Exactly solvable pieces for the mixed-spin (1, 1/2) Heisenberg model on a bond-depleted square lattice, J = (1, 1, 1)

Spins 1 (A, B and D sites) and 1/2 (C sites) sit on an infinite square lattice with 1/4 of its bonds removed. Its 2D cell has eight sites (A1, A2, B1, B2, C1, C2, D1, D2), and B1(0,−1) is B1 shifted by (0,−1) cells. Each cell's twelve bonds form three symmetry classes:
class 1, J₁ = 1: A1–B1, A1–B2, A2–B1(0,−1), A2–B2 (making chains)
class 2, J₂ = 1: B1–C1, B1–C2, B2–C1(0,−1), B2–C2 (making chains)
class 3, J₃ = 1: A1–D1, A1–D2, A2–D1(1,−1), A2–D2(1,0) (making chains)
H = Σ J Sᵢ·Sⱼ counts each bond once, with ħ = 1. Bound the ground-state energy per site, e.

Decimal bounds are rounded outwards (lower ones down, upper ones up). Gaps and percentages come from the printed numbers.

Let cₖ be the mean of ⟨S·S⟩ over class k. The classes have 1/2, 1/2 and 1/2 bonds per site, so e = (1/2)c₁ + (1/2)c₂ + (1/2)c₃. An operator inequality on a small piece, averaged over its symmetry copies, constrains c₁, c₂ and c₃ in any state. Minimizing e under such constraints gives a lower bound. A piece's sites are numbered as listed, and a sum of spins shares its letter with its quantum number.

Single bonds allow −2 ≤ c₁, c₃ ≤ 1 for spins 1 and 1 and −1 ≤ c₂ ≤ 1/2 for spins 1/2 and 1, so e ≥ −5/2, with the optimum c = (−2, −1, −2).

Stars.
(a) On the two-arm star {C1, B1, B2(0,1)}, K = S₂+S₃ and T = S₁+K give S₁·K = (1/2)T(T+1) − (1/2)K(K+1) − 3/8, with minimum −3/2 at (K, T) = (2, 3/2) (next −1 at (1, 1/2), then 0 at (0, 1/2)). Its two bonds of class 2 give 2c₂ ≥ −3/2, which the last optimum's −2 violates.
(b) On the four-arm star {A1, B1, B2, D1, D2}, K = S₂+S₃+S₄+S₅ and T = S₁+K give S₁·K = (1/2)T(T+1) − (1/2)K(K+1) − 1, with minimum −5 at (K, T) = (4, 3) (next −4 at (3, 2), then −3 at (2, 1)). Its bonds 1–2, 1–3 (class 1) and 1–4, 1–5 (class 3) give 2c₁ + 2c₃ ≥ −5, which the last optimum's −8 violates.
By (a) and (b), e = (1/4)(2c₂) + (1/4)(2c₁ + 2c₃) ≥ −3/8 − 5/4 = −13/8, now at c = (−1, −3/4, −3/2).

Complete multipartite pieces.
(c) On the square {C2, A1, B1, B2} (opposite corners first), K = S₁+S₂, L = S₃+S₄ and T = K+L give K·L = (1/2)T(T+1) − (1/2)L(L+1) − (1/2)K(K+1), with minimum −9/2 at (K, L, T) = (3/2, 2, 1/2) (next −3 at (3/2, 2, 3/2)). Its bonds 2–3, 2–4 (class 1) and 1–3, 1–4 (class 2) give 2c₁ + 2c₂ ≥ −9/2, which the last optimum's −7/2 satisfies.
They gain nothing, as c = (−1, −3/4, −3/2) still satisfies the one inequality kept for these pieces.

Trial states give upper bounds.
Put B1, B2, D1 and D2 down and A1, A2, C1 and C2 up in every cell. Then 4 of 4, 4 of 4 and 4 of 4 bonds are antiparallel, so c = (−1, −1/2, −1) and e ≤ −5/4 = −1.25.
On each antiparallel bond, with i up and j down, now apply exp(−2iθ SˣᵢSʸⱼ), and write s = sin θ, u = cos θ. These gates commute, and a partner of spin S shortens a site's mean spin by u^(2S). Summing 2S over a site's partners gives m = 8 (A1, A2), 6 (B1, B2) and 4 (C1, C2, D1, D2). With g = uᵐ⁻¹, a gated bond's ⟨S·S⟩ is multiplied by gᵢgⱼ + s(gᵢ + gⱼ):
  c₁ = −u¹² − su⁵ − su⁷
  c₂ = −(1/2)u⁸ − (1/2)su³ − (1/2)su⁵
  c₃ = −u¹⁰ − su³ − su⁷
At s = 0.17, c ≈ (−1.15005, −0.60499, −1.17971) and e ≤ −1.4673.

Each row keeps the pieces above it, except in the last column. Gaps run from the exact fractions above to the −1.4673 of the gated state, relative to its magnitude.
pieces added | inequalities kept for these pieces (the strongest for each left side) | e ≥ | gap | e ≥ from these and single bonds
single bonds | 6 | −2.5000 | 70% | −2.5000
stars | 9 | −1.6250 | 11% | −1.6250
complete multipartite pieces | 1 | −1.6250 | 11% | −2.1250
The last column also rests on:
  for complete multipartite pieces, e = (1/2)c₃ + (1/4)(2c₁ + 2c₂) ≥ −1 − 9/8 = −17/8
Of the inequalities kept in all rows together, seven aren't printed above, as no bound in the table needs them.

So −1.6250 ≤ e ≤ −1.4673. The gated state leaves slack 0.2900 in (a) and 0.3405 in (b). Multiplied by 1/4 and 1/4, that is 46% and 54% of the gap of 0.1577. With e ≤ −1.4673, the inequalities above force −1.816 ≤ c₁ ≤ −0.184; −0.750 ≤ c₂ ≤ −0.434; c₃ ≤ −0.684.